Sturmian bounds for H₈⁷⁺ as a piece of the square lattice

Nuclei 1–8, each of charge 1, are fixed in the xy plane at (0,0), (0,1), (1,0), (1,1), (2,0), (2,1), (3,0) and (3,1), in units of 1.5. An electron in ℝ³, at distances r₁, …, r₈ from them, has H = −½Δ − 1/r₁ − … − 1/r₈ in atomic units. We enclose its ground energy E.

Bounds are rounded outwards (lower ones down, upper ones up), and the ratios Mv/v up for E's lower bound and down for its upper one. Gaps and percentages of −E come from the printed bounds.

The point group D₂h makes the sites within {1,2,7,8} and {3–6} equivalent. The table gives the distances Rᵢⱼ, the potential of the other charges Zⱼ, and ⟨H⟩ (rounded up) in each nucleus's own 1s orbital. Distances, overlaps and matrices are shown rounded, but used unrounded.
site | to 1 | to 2 | to 3 | to 4 | to 5 | to 6 | to 7 | to 8 | Σ Zⱼ/Rᵢⱼ | 1s energy
1 | 0 | 1.5 | 1.5 | 2.12 | 3 | 3.35 | 4.5 | 4.74 | 2.87 | −3.17
3 | 1.5 | 2.12 | 0 | 1.5 | 1.5 | 2.12 | 3 | 3.35 | 3.57 | −3.77
Site 3 gives E ≤ −3.77, and merging all 8 units of charge gives E ≥ −32.

In the inner product of −½Δ + k²/2, k/rᵢ = Σₙ Pᵢₙ/n, where Pᵢₙ projects on the n² Sturmians of shell n about site i (hydrogen orbitals, all with exponent k). So H ≥ −k²/2 exactly when K = Σ ZᵢPᵢₙ/n is at most k (Birman–Schwinger). Past shell N, replacing 1/n by 1/(N+1) raises K and gives a lower bound on E, while replacing it by 0 gives an upper bound. As Σₙ Pᵢₙ = 1, either leaves a finite matrix.

For N = 1, K ≤ 4 + ½Σ ZᵢPᵢ₁, and that sum's nonzero eigenvalues are those of Mᵢⱼ = S(Rᵢⱼ)Zⱼ, with the overlap S(R) = (1+kR)e^(−kR). For a positive v, the top one lies between the least and greatest (Mv)ᵢ/vᵢ (Collatz–Wielandt). At k = 4.6, S(1.5) = 0.0080, S(2.12) = 0.00062 and the rest are under 0.0005. With v = 1 the greatest ratio is 1.026. So K ≤ 4 + 1.026/2 ≤ 4.6, and E ≥ −10.58.
For the upper bound, K ≥ Σ ZᵢPᵢ₁. At k = 1.8, S(1.5) = 0.249, S(2.12) = 0.106, S(3) = 0.029, S(3.35) = 0.017, S(4.5) = 0.0028 and S(4.74) = 0.0019. Here are M, with its columns summed over equivalent sites, and a v:
M | 1,2,7,8 | 3–6 | v | Mv/v
1 | 1.253 | 0.400 | 1 | 2.053
3 | 0.400 | 1.603 | 2 | 1.803
So K reaches 1.803 ≥ 1.8, and E ≤ −1.62.

More shells, with k tuned, give these bounds in interval arithmetic. Only functions invariant under D₂h are needed, as the ground state is positive.
N | functions | tail 8/(N+1) | lower | upper | gap/(−E) | time
1 | 2 | 4 | −10.2 | −1.6 | 196% | 10 ms
2 | 8 | 8/3 | −5.91 | −2.58 | 76% | 10 ms
3 | 20 | 2 | −4.82 | −3.34 | 34% | 10 ms
4 | 40 | 8/5 | −4.53 | −3.84 | 16% | 10 ms
6 | 112 | 8/7 | −4.41 | −4.28 | 3.0% | 30 ms
8 | 240 | 8/9 | −4.390 | −4.360 | 0.69% | 70 ms
12 | 728 | 8/13 | −4.3831 | −4.3759 | 0.16% | 0.5 s
16 | 1632 | 8/17 | −4.3817 | −4.3784 | 0.075% | 2.7 s
17 | 1938 | 4/9 | −4.3815 | −4.3787 | 0.064% | 4.1 s
From N = 8 to 17 the gap falls like N^−3.1. The upper bound passes site 3's −3.77 by N = 4. An uncertified Ritz calculation in 380 Gaussians gives −4.3805.

A cut only misprices the weight beyond it. Here, uncertified, are the N = 17 trial state's weights ⟨Pᵢₙ⟩ in percent, the Gaussians' ⟨1/rᵢ⟩ = −∂E/∂Zᵢ, and the same derivative of the N = 2 lower bound.
site | n=1 | 2 | 3 | 4 | 5 | 6 | n>6 | ⟨1/rᵢ⟩ | at N=2
1 | 1.9 | 7.1 | 17.7 | 25.6 | 22.2 | 13.5 | 12.0 | 0.457 | 1.13
3 | 18.5 | 29.3 | 29.1 | 15.9 | 4.6 | 1.2 | 1.4 | 0.849 | 1.42
So ⟨−½Δ⟩ ≈ −4.380 + 4×0.457 + 4×0.849 ≈ 0.84. Cutting only some sites from 12 shells to 2 drops the lower bound from −4.384 to −5.276 for {1,2,7,8} (20% of −E) and −4.642 for {3–6} (5.9%).

Changing the charge of {3–6}, at N = 12:
charge | E
0.25 | [−2.2283, −2.2189]
0.5 | [−2.8394, −2.8333]
0.75 | [−3.5663, −3.5612]
1 | [−4.3831, −4.3759]
1.25 | [−5.260, −5.247]
1.5 | [−6.182, −6.161]
E is concave in it, with slope −4⟨1/r₃⟩. So the chords from 1 to 0.75 and 1.25 prove 0.80 ≤ ⟨1/r₃⟩ ≤ 0.885.